Periodic minorants for the fluxonium potential φ² + 10 cos φ

A Josephson junction shunted by an inductor, at half a flux quantum, has H = 4n² + V in units of its charging energy, with V = φ² + 10 cos φ. Here n = −i d/dφ, and φ runs over the whole line. Bound the two lowest levels, E₀ and E₁.

Bounds, including those on π² and E₁ − E₀, are rounded outwards (lower ones down, upper ones up). Gaps come from the printed numbers.

Replacing the cosine by −10 leaves an oscillator of frequency 4, so E₀ ≥ −8.00 and E₁ ≥ −4.00. To do better, take a whole number M, put z = cos(φ/M), and keep the first J of the positive terms in φ² = M²[2(1 − z) + (1/3)(1 − z)² + (4/45)(1 − z)³ + …], for |φ| ≤ πM. Neumann cuts at ±πM only lower the levels, so in each parity the lesser of the inner level and the least V outside is a lower bound. With M = 2, V > 29.2 outside, as π² > 9.8, and J = 1 gives V ≥ 20z² − 8z − 2 inside. The inner problem's lowest even and odd states ψ have the sign of a factor G, so μₜ = ∫zᵗGψ dφ are moments of a positive measure (Handy and Bessis). Write (H − E)Gh(z) = GR, with primes for d/dz. Then ∫GRψ dφ = 0 is their recursion.
For E₀, with G = 1 and μ₀ = 1:
  R = (z² − 1)h″ + zh′ + (20z² − 8z − 2 − E)h
  20μₜ₊₂ − 8μₜ₊₁ + [(t² − 2) − E]μₜ − t(t − 1)μₜ₋₂ = 0
  μ₂ = 0.1 + 0.05E + 0.4μ₁
  μ₃ = 0.04 + 0.02E + 0.21μ₁ + 0.05Eμ₁
  μ₄ = (212 + 16E + 5E² + 88μ₁ + 80Eμ₁)/2000
At E = 1,
  h = −z⁶ + 5z⁵ + 6z⁴ − 11z³ − 11z² + 6.8z + 7.17
  h′ = −6z⁵ + 25z⁴ + 24z³ − 33z² − 22z + 6.8
  h″ = −30z⁴ + 100z³ + 72z² − 66z − 22
  R = −20z⁸ + 108z⁷ + 47z⁶ − 158z⁵ − 24z⁴ + 58z³ + 6z² − 4.96z + 0.49
R is positive for −1 < z < 1, with minimum 0.053 at z ≈ 0.149. As h > 0 too, the local energy E + R/h exceeds E, and E₀ > 1 (Barta).
For E₁, with G = sin(φ/4) and μ₀ = 1:
  R = (z² − 1)h″ + (2z + 1)h′ + (20z² − 8z − 1.75 − E)h
  20μₜ₊₂ − 8μₜ₊₁ + [0.25(4t² + 4t − 7) − E]μₜ + tμₜ₋₁ − t(t − 1)μₜ₋₂ = 0
  μ₂ = (7 + 4E + 32μ₁)/80
  μ₃ = (−6 + 8E + 59μ₁ + 20Eμ₁)/400
  μ₄ = (2413 + 56E + 80E² − 4032μ₁ + 1280Eμ₁)/32000
At E = 1.2,
  h = z⁶ + 50z⁵ + 10z⁴ − 130z³ − 59.5z² + 104z + 74.04
  h′ = 6z⁵ + 250z⁴ + 40z³ − 390z² − 119z + 104
  h″ = 30z⁴ + 1000z³ + 120z² − 780z − 119
  R = 20z⁸ + 992z⁷ − 160.95z⁶ − 1321.5z⁵ + 240.5z⁴ + 419.5z³ − 42.675z² − 30.12z + 4.582
R is positive for −1 < z < 1, with minimum 0.17 at z ≈ 0.199. Also h > 0, so E₁ > 1.2.

The table has the best bounds found for other M and J too, each with an exactly checked h. Diagonalization guides the choice of M, E and the highest moment, and the times leave out the lower orders run first. The gap is from E₀'s lower bound to its best upper bound, which is given below, relative to E₁ − E₀ ≈ 0.116.

M | J | highest moment in either parity | E₀ ≥ | E₁ ≥ | gap | seconds
2 | 1 | 12 | 1.2 | 1.3 | 10 | 0.2
2 | 2 | 12 | 2.10 | 2.20 | 2.7 | 0.2
3 | 1 | 16 | 1.90 | 1.99 | 4.4 | 0.3
3 | 3 | 20 | 2.399 | 2.514 | 0.11 | 0.4
4 | 4 | 32 | 2.41127 | 2.52734 | 0.0027 | 1
5 | 8 | 40 | 2.411579498 | 2.527673778 | 1.8×10⁻⁷ | 3

For M = 3 and J = 3 the potential is 39.2z³ + 5.4z² − 56.4z + 21.8. Moments up to z⁴, z⁸, z¹², z¹⁶ and z²⁰ give E₀ ≥ −1.7, 1.2, 2.378, 2.399 and 2.399.

From above, a Gaussian of variance v, and φ times it, have the energies
  1/v + v + 10 exp(−0.5v)
  3/v + 3v + 10(1 − v) exp(−0.5v)

oscillator states of each parity | v | E₀ ≤ | E₁ ≤
1 | 2 | 6.18 | 3.83
4 | 0.7 | 2.4182 | 2.5338
12 | 0.7 | 2.411579521 | 2.527673808
45 | 0.4 | 2.411579519 | 2.527673807

So the best bounds put the transition energy E₁ − E₀ in [0.116094259, 0.116094309].